Exactly solvable pieces for the spin-1/2 Heisenberg model on a bond-depleted face-centred cubic lattice, J = (1/2, 1)

Spins 1/2 sit on an infinite face-centred cubic lattice with 1/2 of its bonds removed. Its 3D cell has three sites (A1 to A3), and A3(0,0,1) is A3 shifted by (0,0,1) cells. Each cell's nine bonds form two symmetry classes:
class 1, J₁ = 1/2: A1–A2, A1–A3(0,0,1), A2–A3 (making chains)
class 2, J₂ = 1: A1–A1(1,0,0), A1–A1(0,1,0), A2–A2(1,0,0), A2–A2(1,−1,0), A3–A3(0,1,0), A3–A3(1,−1,0) (making sheets)
H = Σ J Sᵢ·Sⱼ counts each bond once, with ħ = 1. Bound the ground-state energy per site, e.

Decimal bounds are rounded outwards (lower ones down, upper ones up). Gaps and percentages come from the printed numbers.

Let cₖ be the mean of ⟨S·S⟩ over class k. The classes have 1 and 2 bonds per site, so e = (1/2)c₁ + 2c₂. An operator inequality on a small piece, averaged over its symmetry copies, constrains c₁ and c₂ in any state. Minimizing e under such constraints gives a lower bound. A piece's sites are numbered as listed, and a sum of spins shares its letter with its quantum number.

Single bonds allow −3/4 ≤ c₁, c₂ ≤ 1/4, so e ≥ −15/8, with the optimum c = (−3/4, −3/4).

Stars.
(a) On the four-arm star {A1, A1(1,0,0), A1(−1,0,0), A1(0,1,0), A1(0,−1,0)}, K = S₂+S₃+S₄+S₅ and T = S₁+K give S₁·K = (1/2)T(T+1) − (1/2)K(K+1) − 3/8, with minimum −3/2 at (K, T) = (2, 3/2) (next −1 at (1, 1/2), then 0 at (0, 1/2)). Its four bonds of class 2 give 4c₂ ≥ −3/2, which the last optimum's −3 violates.
(b) On the six-arm star {A1, A2, A1(1,0,0), A1(−1,0,0), A1(0,1,0), A1(0,−1,0), A3(0,0,1)}, K = S₂+…+S₇ and T = S₁+K give S₁·K = (1/2)T(T+1) − (1/2)K(K+1) − 3/8, with minimum −2 at (K, T) = (3, 5/2) (next −3/2 at (2, 3/2), then −1 at (1, 1/2)). Its bonds 1–2, 1–7 (class 1) and 1–3, 1–4, 1–5, 1–6 (class 2) give 2c₁ + 4c₂ ≥ −2, which the last optimum's −9/2 violates.
By (a) and (b), e = (1/4)(4c₂) + (1/4)(2c₁ + 4c₂) ≥ −3/8 − 1/2 = −7/8, now at c = (−1/4, −3/8).

Complete multipartite pieces.
(c) On the square {A1, A2(1,0,0), A2, A1(1,0,0)} (opposite corners first), K = S₁+S₂, L = S₃+S₄ and T = K+L give K·L = (1/2)T(T+1) − (1/2)L(L+1) − (1/2)K(K+1), with minimum −2 at (K, L, T) = (1, 1, 0) (next −1 at (1, 1, 1)). Its bonds 1–3, 2–4 (class 1) and 1–4, 2–3 (class 2) give 2c₁ + 2c₂ ≥ −2, which the last optimum's −5/4 satisfies.
They gain nothing, as c = (−1/4, −3/8) still satisfies both inequalities kept for these pieces. The other is 4c₂ ≥ −2, from equal weights on the square {A1, A1(1,1,0), A1(1,0,0), A1(0,1,0)} (opposite corners first).

Trial states give upper bounds.
Point the spins in a plane, with A1 at 0°, A2 at 180°, A3 at 0°, and turn them by 120°, 240° and 180° per cell along the three axes. Then c₁ = (1/4)cos 180° and c₂ = (1/4)cos 120°, so e ≤ −3/8 = −0.375.
Put A2 down and A1 and A3 up, reversing with each step along the second or third axis. Then 3 of 3 and 4 of 6 bonds are antiparallel, so c = (−1/4, −1/12) and e ≤ −7/24 < −0.2916.
On each antiparallel bond, with i up and j down, now apply exp(−2iθ SˣᵢSʸⱼ), and write s = sin θ, u = cos θ. These gates commute, and a partner of spin S shortens a site's mean spin by u^(2S). Summing 2S over a site's partners gives m = 4 (A1, A2) and 6 (A3). With g = uᵐ⁻¹, a gated bond's ⟨S·S⟩ is multiplied by gᵢgⱼ + s(gᵢ + gⱼ), and any other's by u^(2S) for each partner that its ends don't share:
  c₁ = −(1/12)u⁶ − (1/6)u⁸ − (1/3)su³ − (1/6)su⁵
  c₂ = −(1/12)u⁶ + (1/12)u⁸ − (1/12)u¹⁰ − (1/6)su³ − (1/6)su⁵
At s = 0.29, c ≈ (−0.30485, −0.14026) and e ≤ −0.4329.
Or isolate the bonds {A1, A1(0,1,0)}, {A2, A2(1,−1,0)} and {A3, A3(0,1,0)}, repeated by (1,0,0), (1,−2,0) and (0,0,1). Rotation-averaged ground states make all other bonds vanish. So e ≤ (−3 × 3/4)/6 = −3/8 = −0.375.

Each row keeps the pieces above it, except in the last column. Gaps run from the exact fractions above to the −0.4329 of the gated state, relative to its magnitude.
pieces added | inequalities kept for these pieces (the strongest for each left side) | e ≥ | gap | e ≥ from these and single bonds
single bonds | 4 | −1.8750 | 333% | −1.8750
stars | 6 | −0.8750 | 102% | −0.8750
complete multipartite pieces | 2 | −0.8750 | 102% | −1.2500
The last column also rests on:
  for complete multipartite pieces, e = (1/4)(2c₁ + 2c₂) + (3/8)(4c₂) ≥ −1/2 − 3/4 = −5/4
Of the inequalities kept in all rows together, four aren't printed above, as no bound in the table needs them.

So −0.8750 ≤ e ≤ −0.4329. The gated state leaves slack 0.9390 in (a) and 0.8293 in (b). Multiplied by 1/4 and 1/4, that is 53% and 47% of the gap of 0.4421. With e ≤ −0.4329, single bonds and the lettered inequalities force −0.375 ≤ c₂ ≤ −0.028.

Varying J₁ alone also uses:
  2c₁ + 2c₂ ≥ −3/2, from equal weights on the four-arm star {A1, A2, A1(1,0,0), A1(−1,0,0), A3(0,0,1)}
The bound is then a broken line:
J₁ | optimal c | e ≥
0 to 1 | (−1/4, −3/8) | −3/4 − (1/4)J₁
1 to 2 | (−1/2, −1/4) | −1/2 − (1/2)J₁